Ground state of 24 particles with the inverse-cube repulsion 1/r³ in a 2D quartic trap

24 identical classical particles move in 2 dimensions, each with the energy U = ρ⁴/4 at distance ρ from the centre. Each of the 276 pairs adds v = 1/r³, with r the straight-line distance. Enclose the lowest energy E₀ over all configurations.

Bounds are rounded outwards (lower ones down, upper ones up). Gaps come from the printed bounds.

The tangent in r² at r = 2.05 gives v ≥ 0.29018 − 0.041431r² (rounded outwards). As Σ_pairs r² ≤ 24 Σρ², each particle is left with U − 0.994344ρ² ≥ −0.98872, and E₀ ≥ 56.3. A regular 24-gon at ρ = 2.14 has the distances 0.559, 1.108, 1.638, 2.14, 2.605, 3.026, 3.396, 3.707, 3.954, 4.134, 4.243, 4.28. Unrounded, they give v = 5.74, 0.736, 0.228, 0.102, 0.0565, 0.0361, 0.0255, 0.0196, 0.0162, 0.0142, 0.0131, 0.0128, with U = 5.2432, so E₀ ≤ 294.

The best of 600 numerical descents (2 mirror lines), with its particles grouped by ρ, and with distances and energies from the unrounded positions:
particles | ρ | azimuths φ (°) | nearest r | ΣU | Σv within
2 | 0.412 | 77 257 | 0.824 | 0.0144 | 1.7903
8 | 1.02 to 1.28 | 32 77 122 167 212 257 302 347 | 0.868 | 3.9685 | 13.6166
14 | 1.95 to 2.16 | 0 25 51 77 103 129 154 180 205 231 257 283 309 334 | 0.87 to 0.93 | 60.7385 | 22.8170
Pairs between rows add 12.2079 (1 with 2), 3.6302 (1 with 3), 32.2333 (2 with 3). The total, verified and rounded up, gives E₀ ≤ 151.017.

Let K(x, x′) = Σ_m K_m(ρ, ρ′) cos m(φ − φ′). If each K_m is a positive semidefinite form in a few functions of ρ, then Σ_ij K, with i = j included, is a sum of squares. Subtracting it and sharing the one-body terms among the pairs gives E₀ ≥ 276 min [v − 2K(x, x′) + W(x) + W(x′)] with W = [U − K(x, x)]/23. With functions adapted to the trial configuration above, a semidefinite program picks K at sampled positions, and the minimum is then bounded rigorously on small cells, and far out by the growth of U. Its dual, the relaxed optimum, is a pair distribution that no configuration need have. The table gives its (uncertified) particle count and mean ρ in zones cut midway between the rows above. Gaps are relative to 24a|v′(a)| = 107, with a = 0.877 the median nearest distance.
functions for m = 0, 1, … | relaxed optimum | lower bound | gap | seconds
4 2 1 1 1 | 0.41 at 0.57, 17.54 at 1.23, 6.05 at 2.01 | 99.9 | 48% | 4.3
5 3 2 2 2 1 1 | 1.83 at 0.59, 7.44 at 1.1, 14.73 at 1.87 | 126.4 | 23% | 4.5
6 5 4 3 3 3 2 2 1 1 1 | 1.34 at 0.29, 9.08 at 1.14, 13.58 at 2.01 | 145.65 | 5.0% | 6.6
8 7 6 5 5 5 4 4 3 3 2 2 2 1 1 1 | 2.76 at 0.52, 8.16 at 1.25, 13.08 at 2.06 | 149.98 | 0.97% | 11
10 9 8 8 7 7 6 6 6 5 5 4 4 4 3 3 2 2 2 1 1 1 1 | 2.53 at 0.48, 8.22 at 1.23, 13.25 at 2.05 | 150.330 | 0.64% | 20

A harmonic costs nothing on a thin ring where its own sum vanishes. On the trial's largest row, the unrounded angles give Σ_ij cos m(φ − φ′) = 0, 0.001, 0, 0.0004, 0, 0.04, 0, 0.07, 0, 0.002, 0, 0.04, 0, 195.47 for m = 1 to 14. Of the best kernel's gap of 0.687 (with shares from unrounded values), 14% is the trial's Σ_ij K, led by m = 0 (7%). Passing from sampled positions to whole cells loses 55%, and the rest is pairs above the minimum.

The number n of particles with ρ < 1.625 is 10 in the trial and 10.75 in the best kernel's relaxed optimum. Once n is fixed, pairs with two, one or no particles there can have separate minima. For n = 10 a new kernel gives 45 × 0.533277 + 140 × 0.543892 + 91 × 0.553802 ≥ 150.538. One more kernel is made for n = 0 to 9 together and one for n = 11 to 24 together (73 s in all), and each n takes the best bound from any kernel, the earlier ones included:
n | E, at least
0 to 7 | 151.850
8 | 151.384
9 | 150.909
10 | 150.538
11 | 150.444
12 | 150.506
13 | 150.567
14 | 150.627
15 | 150.686
16 | 150.744
17 | 150.801
18 | 150.858
19 | 150.913
20 | 150.968
21 to 24 | 151.022
Bounds above 151.017 rule out all but n = 9 to 20 for a ground state. In all, 150.444 ≤ E₀ ≤ 151.017, a gap of 0.54% against the tangent's 89%.